Three electrons on a ring with a barrier

Three electrons (ħ = m = 1) move in the continuum on a ring of circumference 6, with −3 ≤ x ≤ 3, in the potential v(x) = 0.5χ[−0.5, 0.5], where χ is 1 on its interval and 0 elsewhere. They have the softened Coulomb repulsion w(r) = 1/√(r² + 1) along the chord r = (6/π)|sin(πΔx/6)|. E is the lowest doublet without flux. What does a flux Φ of half a quantum do?

Bounds, including those on w and one-electron levels, are rounded outwards (lower ones down, upper ones up). Tabulated gaps come from the printed numbers.

The lowest one-electron levels are:
Φ | orbital | free wavenumber | energy to first order in v | certified at least
0 | 1 | 0 | 0 + 0.083 | 0.060
0 | 2, 3 | ±(1/3)π | 0.548 + 0.083 ± 0.069 | 0.561, 0.703
0 | 4, 5 | ±(2/3)π | 2.193 + 0.083 ± 0.034 | 2.239, 2.321
½ | 1, 2 | ±(1/6)π | 0.137 + 0.083 ± 0.080 | 0.140, 0.275
½ | 3, 4 | ±(1/2)π | 1.234 + 0.083 ± 0.053 | 1.262, 1.380
Dropping w gives E ≥ 2 × 0.060 + 0.561 = 0.681, and w ≥ w(6/π) ≥ 0.463 for each of three pairs raises that to 2.070.

A preliminary trial state gives E ≤ 2.52. Bazley's inequality w ≥ P[P(w + c)⁻¹P]⁻¹P − c holds for any projection P and shift c > 0. If P keeps the orbital products with energy under the cutoff 2.52 + 3c, all others stay at or above 2.52, and a finite matrix gives the bound. Projected singly, the pairs in the orbitals (1,1,2), even or odd under exchange, would trade means for harmonic means:
pair | number | ⟨w⟩ | 1/⟨1/(w + 0.15)⟩ − 0.15
(1,1) even | 1 | 0.669 | 0.632
(1,2) odd | 1.5 | 0.659 − 0.126 ≈ 0.533 | 0.523
(1,2) even | 0.5 | 0.659 + 0.126 ≈ 0.785 | 0.754
First order is about 0.681 + 0.669 + 1.5 × 0.533 + 0.5 × 0.785 ≈ 2.542. The cutoff 2.97 keeps 14 doublets and gives 2.506. The best trial state's main configurations in the first eight orbitals have these uncertified weights.
orbitals | energy | in that matrix's lowest state | in the best trial state
(1,1,2) | 2 × 0.060 + 0.561 = 0.681 | 0.9856 | 0.9831
(1,2,3) | 0.060 + 0.561 + 0.703 = 1.324 | 0.0063 | 0.0069
(2,3,3) | 0.561 + 2 × 0.703 = 1.967 | 0.0060 | 0.0061
(1,2,5) | 0.060 + 0.561 + 2.321 = 2.942 | 0.0016 | 0.0017
(1,3,4) | 0.060 + 0.703 + 2.239 = 3.002 | left out | 0.0016
(1,1,4) | 2 × 0.060 + 2.239 = 2.359 | 0.0004 | 0.0004
all others | – | 0.0001 | 0.0002

Rayleigh–Ritz gives upper bounds, and gaps are relative to w's effect, 1.84.
c | cutoff | states | lower | upper | gap | time
0.15 | 2.97 | 14 | 2.506 | 2.524 | 0.98% | 30 ms
1 | 5.52 | 40 | 2.51811 | 2.51903 | 0.050% | 30 ms
3 | 11.52 | 128 | 2.518751 | 2.518792 | 0.0022% | 40 ms
7 | 23.52 | 394 | 2.5187770 | 2.5187815 | 0.00024% | 0.11 s
At the fixed cutoff 11.52, c = 0.15 gives 2.518633, c = 1.5 gives 2.518727, c = 3 gives 2.518751 and c = 3.3 gives only the omitted states' 11.52 − 3 × 3.3 = 1.62. Altogether 2.5187770 ≤ E ≤ 2.5187815. Even without w, the enclosures of the orbital energies would leave a gap of 3.6×10⁻⁶.

The same method encloses the other states.
state | bound without w | main orbitals and weight | lower | upper | minus E
lowest quartet at Φ = 0 | 1.324 | (1,2,3), over 99% | 3.0141192 | 3.0141262 | [0.4953377, 0.4953492]
lowest doublet at Φ = ½ | 0.555 | (1,1,2), 98% | 2.3977038 | 2.3977085 | [−0.1210777, −0.1210685]
lowest quartet at Φ = ½ | 1.677 | (1,2,3), over 99% | 3.3642451 | 3.3642516 | [0.8454636, 0.8454746]
The flux lowers the ground state by between 0.1210685 and 0.1210777. The ground state is a doublet at both fluxes.

Other repulsions give:
w | ground state at Φ = 0 | at Φ = ½ | shift
0.1/√(r² + 1) | doublet [0.86816, 0.86817] | doublet [0.74274, 0.74275] | [−0.12543, −0.12541]
0.25/√(r² + 1) | doublet [1.14587, 1.14588] | doublet [1.02126, 1.02128] | [−0.12462, −0.12459]
0.5/√(r² + 1) | doublet [1.60625, 1.60627] | doublet [1.48294, 1.48296] | [−0.12333, −0.12329]
1.5/√(r² + 1) | doublet [3.42177, 3.42179] | doublet [3.30237, 3.30239] | [−0.11942, −0.11938]